A sum of squares for the transverse-field Ising model on a graph of six sites and six bonds

Each site has a spin ½ with Pauli matrices X, Y, Z, and a string is a product of these. Enclose the lowest eigenvalue E₀ of
  (a) H = −3Z₁Z₂ − 3Z₂Z₃ − 3Z₂Z₄ − 2Z₄Z₅ − 2Z₄Z₆ − 3Z₅Z₆ − X₁ − 3X₂ − X₃ − X₄ − 3X₅ − 3X₆
  (b) H = 2Z₁Z₂ + 2Z₂Z₃ + 2Z₂Z₄ + Z₄Z₅ + Z₄Z₆ + Z₅Z₆ − X₁ − X₂ − X₃ − X₄ − X₅ − X₆

Bounds are rounded outwards (lower ones down, upper ones up). Unless stated otherwise, percentages come from the rounded numbers as printed.

(a) Giving each term its own lowest eigenvalue, E₀ ≥ −28. The aim is to write the energy as a constant plus squares A†A, whose means cannot be negative. H is unchanged by the site permutations (1 3) and (5 6). Average the ground state over the group that these generate, and write ≃ between operators that then have equal means. Then H ≃ −6Z₁Z₂ − 3Z₂Z₄ − 4Z₄Z₅ − 3Z₅Z₆ − 2X₁ − 3X₂ − X₄ − 6X₅. In A†A, two strings with real coefficients leave a cross term only if they commute, and a relative factor i reverses that. Take
  A₁ = 6 − 5Z₂Z₄ − 6X₄ − 4iY₄Z₅
    A₁†A₁ = 113 − 60Z₂Z₄ − 72X₄ + 40Z₂X₄Z₅ − 48Z₄Z₅
  A₂ = 8 − 10Z₂Z₄ − 9X₂ − 2iY₁Z₂ − 4iY₂Z₃ + 4Z₁Z₄
    A₂†A₂ = 281 − 160Z₂Z₄ − 144X₂ + 64Z₁Z₄ + 80X₂Z₃Z₄ − 80Z₁Z₂ + 36Y₁Y₂ − 72Z₂Z₃ − 72Z₁X₂Z₄ − 16X₁Z₂Z₄ ≃ 281 − 160Z₂Z₄ − 144X₂ + 64Z₁Z₄ + 8Z₁X₂Z₄ − 152Z₁Z₂ + 36Y₁Y₂ − 16X₁Z₂Z₄
  A₃ = 9 − 5Z₄Z₆ − 3Z₅Z₆ − 3X₅ + iZ₂Y₄ + 5iZ₄Y₆
    A₃†A₃ = 150 − 90Z₄Z₆ − 54Z₅Z₆ − 54X₅ + 30Z₄Z₅ + 30Z₄X₅Z₆ − 10Z₂X₄Z₆ − 50X₆ − 30Z₄Z₅X₆ ≃ 150 − 60Z₄Z₅ − 54Z₅Z₆ − 104X₅ − 10Z₂X₄Z₅
  A₄ = 6 − 8Z₂Z₃ + 2Z₂Z₄ − 2X₂ + 3iZ₂Y₃ + Z₃Z₄
    A₄†A₄ = 118 − 92Z₂Z₃ + 8Z₂Z₄ − 24X₂ − 20Z₃Z₄ − 48X₃ − 12Y₂Y₃ − 4X₂Z₃Z₄ + 6Z₂X₃Z₄ ≃ 118 − 92Z₁Z₂ + 8Z₂Z₄ − 24X₂ − 20Z₁Z₄ − 48X₁ − 12Y₁Y₂ − 4Z₁X₂Z₄ + 6X₁Z₂Z₄
Let W = A₁†A₁ + A₂†A₂ + 4A₃†A₃ + 3A₄†A₄, and compare it with the energy term by term:
operator | coefficient in W | in 72H
Z₁Z₂ | −152 + 3·(−92) = −428 | −432
Z₂Z₄ | −60 − 160 + 3·8 = −196 | −216
Z₄Z₅ | −48 + 4·(−60) = −288 | −288
Z₅Z₆ | 4·(−54) = −216 | −216
X₁ | 3·(−48) = −144 | −144
X₂ | −144 + 3·(−24) = −216 | −216
X₄ | −72 | −72
X₅ | 4·(−104) = −416 | −432
Z₂X₄Z₅ | 40 + 4·(−10) = 0 | 0
Z₁Z₄ | 64 + 3·(−20) = 4 | 0
Z₁X₂Z₄ | 8 + 3·(−4) = −4 | 0
Y₁Y₂ | 36 + 3·(−12) = 0 | 0
X₁Z₂Z₄ | −16 + 3·6 = 2 | 0
1 | 113 + 281 + 4·150 + 3·118 = 1348 | 0
So 72H ≃ W − 1348 − 4Z₁Z₂ − 20Z₂Z₄ − 16X₅ − 4Z₁Z₄ + 4Z₁X₂Z₄ − 2X₁Z₂Z₄. As ⟨W⟩ ≥ 0 and no string's mean exceeds 1 in size, E₀ ≥ (−1348 − 4 − 20 − 16 − 4 − 4 − 2)/72 = −233/12 ≥ −19.4167.

For an upper bound, take these blocks side by side (unnormalized, with Z = 1 on ↑):
  6|↑↑↑⟩ + |↑↑↓⟩ + |↑↓↑⟩ + |↓↑↑⟩ on sites 1, 2 and 3, with ⟨X₁⟩ = ⟨X₂⟩ = ⟨X₃⟩ = 4/13, ⟨Z₂⟩ = 37/39, ⟨Z₁Z₂⟩ = ⟨Z₂Z₃⟩ = 35/39
  6|↑↑↑⟩ + 2|↑↑↓⟩ + 2|↑↓↑⟩ + |↑↓↓⟩ on sites 4, 5 and 6, with ⟨X₄⟩ = 0, ⟨Z₄⟩ = 1, ⟨X₅⟩ = ⟨X₆⟩ = 28/45, ⟨Z₄Z₅⟩ = ⟨Z₄Z₆⟩ = 7/9, ⟨Z₅Z₆⟩ = 29/45
A term's mean is the product of its parts' means in the blocks. This gives ⟨H⟩ = −3·(35/39) − 3·(35/39) − 3·(37/39) − 2·(7/9) − 2·(7/9) − 3·(29/45) − 4/13 − 3·(4/13) − 4/13 − 3·(28/45) − 3·(28/45) = −2170/117 ≤ −18.5470.

Hence −19.4167 ≤ E₀ ≤ −18.5470, a gap of 4.7% of the trial energy's depth below the spectrum's mean (at 0). Numerically (uncertified) E₀ ≈ −18.7969, so the lower bound has 71% of the slack. Of the unrounded lower bound's slack in the ground state, in shares rounded to add up, the squares in turn hold 20%, 7%, 25%, 13%, and the leftover terms 35%.

(b) Term by term, E₀ ≥ −15. Average as before. Then H ≃ 4Z₁Z₂ + 2Z₂Z₄ + 2Z₄Z₅ + Z₅Z₆ − 2X₁ − X₂ − X₄ − 2X₅. Take
  A₁ = 3Z₄Z₅ + 6Z₄Z₆ + Z₅Z₆ + 4X₆ − 7iZ₄Y₆ − iZ₅Y₆
    A₁†A₁ = 112 + 44Z₅Z₆ + 62Z₄Z₆ − 2Z₄Z₅X₆ + 26Z₄Z₅ − 86X₆ ≃ 112 + 44Z₅Z₆ + 88Z₄Z₅ − 2Z₄Z₅X₆ − 86X₅
  A₂ = 6 + 5Z₂Z₄ − 3X₄
    A₂² = 70 + 60Z₂Z₄ − 36X₄
  A₃ = 4 − 10X₂ + 3iY₁Z₂ + 6iY₂Z₃ + 3iY₂Z₄
    A₃†A₃ = 170 − 80X₂ − 60Y₁Y₂ + 120Z₂Z₃ + 60Z₂Z₄ + 36Z₃Z₄ ≃ 170 − 80X₂ − 60Y₁Y₂ + 120Z₁Z₂ + 60Z₂Z₄ + 36Z₁Z₄
  A₄ = 5Z₂ + 6Z₃ − iY₂ − 3iY₃
    A₄†A₄ = 71 + 60Z₂Z₃ − 10X₂ − 36X₃ + 6Y₂Y₃ ≃ 71 + 60Z₁Z₂ − 10X₂ − 36X₁ + 6Y₁Y₂
Let W = 4A₁†A₁ + 5A₂² + A₃†A₃ + 10A₄†A₄:
operator | in W | in 180H
Z₁Z₂ | 120 + 10·60 = 720 | 720
Z₂Z₄ | 5·60 + 60 = 360 | 360
Z₄Z₅ | 4·88 = 352 | 360
Z₅Z₆ | 4·44 = 176 | 180
X₁ | 10·(−36) = −360 | −360
X₂ | −80 + 10·(−10) = −180 | −180
X₄ | 5·(−36) = −180 | −180
X₅ | 4·(−86) = −344 | −360
Z₄Z₅X₆ | 4·(−2) = −8 | 0
Y₁Y₂ | −60 + 10·6 = 0 | 0
Z₁Z₄ | 36 | 0
1 | 4·112 + 5·70 + 170 + 10·71 = 1678 | 0
So 180H ≃ W − 1678 + 8Z₄Z₅ + 4Z₅Z₆ − 16X₅ + 8Z₄Z₅X₆ − 36Z₁Z₄. Thus E₀ ≥ (−1678 − 8 − 4 − 16 − 8 − 36)/180 = −175/18 ≥ −9.7223.

For an upper bound, take these blocks side by side:
  |↑↑⟩ + 7|↑↓⟩ + 2|↓↓⟩ on sites 1 and 2, with ⟨X₁⟩ = 14/27, ⟨X₂⟩ = 7/27, ⟨Z₂⟩ = −26/27, ⟨Z₁Z₂⟩ = −22/27
  4|↑⟩ + |↓⟩ on site 3, with ⟨X₃⟩ = 8/17, ⟨Z₃⟩ = 15/17
  5|↑⟩ + |↓⟩ on site 4, with ⟨X₄⟩ = 5/13, ⟨Z₄⟩ = 12/13
  |↑↑⟩ + 3|↑↓⟩ + 3|↓↑⟩ + 4|↓↓⟩ on sites 5 and 6, with ⟨X₅⟩ = ⟨X₆⟩ = 6/7, ⟨Z₅⟩ = ⟨Z₆⟩ = −3/7, ⟨Z₅Z₆⟩ = −1/35
This gives ⟨H⟩ = 2·(−22/27) + 2·(−26/27)·(15/17) + 2·(−26/27)·(12/13) + (12/13)·(−3/7) + (12/13)·(−3/7) − 1/35 − 14/27 − 7/27 − 8/17 − 5/13 − 6/7 − 6/7 ≤ −9.2738.

Hence −9.7223 ≤ E₀ ≤ −9.2738, a gap of 4.8% of the trial energy's depth below the spectrum's mean (at 0). Numerically E₀ ≈ −9.4463, so the lower bound has 62% of the slack. The squares hold 9%, 18%, 23%, 3%, and the leftover terms 47%.